Testing a local energy checked on a grid for a particle on the 4-sphere

(a) A particle on the unit 4-sphere has H = −∇² + V with V = −4 cos θ − 10 cos²θ (ħ²/2m = 1), where θ is the angle from a pole. E₀ is its lowest energy. The ground state has no node, so work among functions of θ alone. Here ∇²ψ = ψ″ + 3ψ′ cot θ, with weight sin³θ. With c = cos θ ∈ [−1, 1], V = −10c² − 4c. Let C be the least value of Hξ/ξ at c = −1, 0 and 1, where ξ > 0 has −ξ′/ξ = (2c + 1) sin θ. Prove or refute the claim E₀ ≥ C.
(b) As in (a), with V = −6 cos θ − 10 cos²θ (which becomes −10c² − 6c) and −ξ′/ξ = (11c/4 + 1/2) sin θ.
(c) As in (a), with V = −16 cos θ − 10 cos²θ (which becomes −10c² − 16c) and −ξ′/ξ = (19c/4 + 1/2) sin θ.

Bounds are rounded outwards (lower ones down, upper ones up). Gaps and percentages come from the rounded numbers as printed.

(a) The local energy is −10c² − 4c + (10c² + 4c − 2) − (−4c⁴ − 4c³ + 3c² + 4c + 1) = 4c⁴ + 4c³ − 3c² − 4c − 3, with the values
  c = −1: 4 − 4 − 3 + 4 − 3 = −2
  c = 0: −3
  c = 1: 4 + 4 − 3 − 4 − 3 = −2
so C = −3. But at c = 1/2 it is 1/4 + 1/2 − 3/4 − 2 − 3 = −5, which is lower, so Barta's inequality with ξ does not give C.

Take ψ = 1 + 3c/2, so that ψ′ = −(3/2) sin θ. Averaging over the normalized measure, ⟨cⁿ⁺²⟩/⟨cⁿ⟩ = (n + 1)/(n + 5) and odd moments vanish, so ⟨c²⟩ = 1/5 and ⟨c⁴⟩ = 3/35. Then
  norm = ⟨9c²/4 + 3c + 1⟩ = 9/20 + 1 = 29/20
  kinetic = ⟨−9c²/4 + 9/4⟩ = −9/20 + 9/4 = 9/5
  potential = ⟨−45c⁴/2 − 39c³ − 22c² − 4c⟩ = −27/14 − 22/5 = −443/70
and E₀ ≤ (9/5 − 443/70)/(29/20) = −634/203 < −3.12. That is less than C, so the claim is false.

A valid lower bound. For real W(θ), integrating ‖ψ′ + Wψ‖² by parts gives H = A†A + U, with A = d/dθ + W and U = V + div W − W², where div W = W′ + 3W cot θ. As A†A ≥ 0, E₀ ≥ inf U, and a number lies under U if the difference can be written with no negative term. With W = (bc + a) sin θ, U = b²c⁴ + 2abc³ + (a² − b² + 5b − 10)c² + (−2ab + 4a − 4)c − a² − b, and inf U is largest near a = 1.17 and b = 1.48. For W = (8c/5 + 6/5) sin θ,
  div W = 8c² + 24c/5 − 8/5 and W² = −64c⁴/25 − 96c³/25 + 28c²/25 + 96c/25 + 36/25
  U = 64c⁴/25 + 96c³/25 − 78c²/25 − 76c/25 − 76/25
  U + 121/25 = (c − 5/8)²[(c + 1)(64c/25 + 112/25) + 13/125] + (12/125)(c − 5/16)² ≥ 0
so E₀ ≥ −121/25 = −4.84.

So −4.84 ≤ E₀ ≤ −3.12, a gap of 18% of the zero-point energy (9.77). Numerically (uncertified) E₀ ≈ −4.228. On the same scale the lower bound misses it by 6.3%, and the upper by 11%. C = −3 lies above the numerical E₀ by 13% of that scale.

(b) The local energy is −10c² − 6c + (55c²/4 + 2c − 11/4) − (−121c⁴/16 − 11c³/4 + 117c²/16 + 11c/4 + 1/4) = 121c⁴/16 + 11c³/4 − 57c²/16 − 27c/4 − 3, with the values
  c = −1: 121/16 − 11/4 − 57/16 + 27/4 − 3 = 5
  c = 0: −3
  c = 1: 121/16 + 11/4 − 57/16 − 27/4 − 3 = −3
so C = −3. But at c = 1/2 it is 121/256 + 11/32 − 57/64 − 27/8 − 3 = −1651/256, which is lower, so Barta's inequality with ξ does not give C.

Take ψ = 1 + 2c, so that ψ′ = −2 sin θ. Averaging over the normalized measure, ⟨cⁿ⁺²⟩/⟨cⁿ⟩ = (n + 1)/(n + 5) and odd moments vanish, so ⟨c²⟩ = 1/5 and ⟨c⁴⟩ = 3/35. Then
  norm = ⟨4c² + 4c + 1⟩ = 4/5 + 1 = 9/5
  kinetic = ⟨−4c² + 4⟩ = −4/5 + 4 = 16/5
  potential = ⟨−40c⁴ − 64c³ − 34c² − 6c⟩ = −24/7 − 34/5 = −358/35
and E₀ ≤ (16/5 − 358/35)/(9/5) = −82/21 < −3.90. That is less than C, so the claim is false.

A valid lower bound. With W = (bc + a) sin θ, U = b²c⁴ + 2abc³ + (a² − b² + 5b − 10)c² + (−2ab + 4a − 6)c − a² − b, and inf U is largest near a = 1.63 and b = 1.15. For W = (5c/4 + 13/8) sin θ,
  div W = 25c²/4 + 13c/2 − 5/4 and W² = −25c⁴/16 − 65c³/16 − 69c²/64 + 65c/16 + 169/64
  U = 25c⁴/16 + 65c³/16 − 171c²/64 − 57c/16 − 249/64
  U + 6 = (c − 2/3)²[(c + 1)(25c/16 + 55/12) + 23/192] + (1/8)(c − 5/54)² + 841/46656 ≥ 0
so E₀ ≥ −6.

So −6.00 ≤ E₀ ≤ −3.90, a gap of 20% of the zero-point energy (10.5). Numerically (uncertified) E₀ ≈ −5.462. On the same scale the lower bound misses it by 5.1%, and the upper by 15%. C = −3 lies above the numerical E₀ by 23% of that scale.

(c) The local energy is −10c² − 16c + (95c²/4 + 2c − 19/4) − (−361c⁴/16 − 19c³/4 + 357c²/16 + 19c/4 + 1/4) = 361c⁴/16 + 19c³/4 − 137c²/16 − 75c/4 − 5, with the values
  c = −1: 361/16 − 19/4 − 137/16 + 75/4 − 5 = 23
  c = 0: −5
  c = 1: 361/16 + 19/4 − 137/16 − 75/4 − 5 = −5
so C = −5. But at c = 1/2 it is 361/256 + 19/32 − 137/64 − 75/8 − 5 = −3715/256, which is lower, so Barta's inequality with ξ does not give C.

Take ψ = 1 + 2c, so that ψ′ = −2 sin θ. Averaging over the normalized measure, ⟨cⁿ⁺²⟩/⟨cⁿ⟩ = (n + 1)/(n + 5) and odd moments vanish, so ⟨c²⟩ = 1/5 and ⟨c⁴⟩ = 3/35. Then
  norm = ⟨4c² + 4c + 1⟩ = 4/5 + 1 = 9/5
  kinetic = ⟨−4c² + 4⟩ = −4/5 + 4 = 16/5
  potential = ⟨−40c⁴ − 104c³ − 74c² − 16c⟩ = −24/7 − 74/5 = −638/35
and E₀ ≤ (16/5 − 638/35)/(9/5) = −526/63 < −8.349. That is less than C, so the claim is false.

A valid lower bound. With W = (bc + a) sin θ, U = b²c⁴ + 2abc³ + (a² − b² + 5b − 10)c² + (−2ab + 4a − 16)c − a² − b, and inf U is largest near a = 3.50 and b = −0.110. For W = (7/2 − 7c/64) sin θ,
  div W = −35c²/64 + 14c + 7/64 and W² = −49c⁴/4096 + 49c³/64 − 50127c²/4096 − 49c/64 + 49/4
  U = 49c⁴/4096 − 49c³/64 + 6927c²/4096 − 79c/64 − 777/64
  U + 199/16 = (1 − c)[(225/304)(c − 19/30)² + c²(1053/77824 − 49c/4096)] ≥ 0
so E₀ ≥ −199/16 > −12.438.

So −12.438 ≤ E₀ ≤ −8.349, a gap of 30% of the zero-point energy (13.6). Numerically (uncertified) E₀ ≈ −12.4272. On the same scale the lower bound misses it by 0.079%, and the upper by 30%. C = −5 lies above the numerical E₀ by 55% of that scale.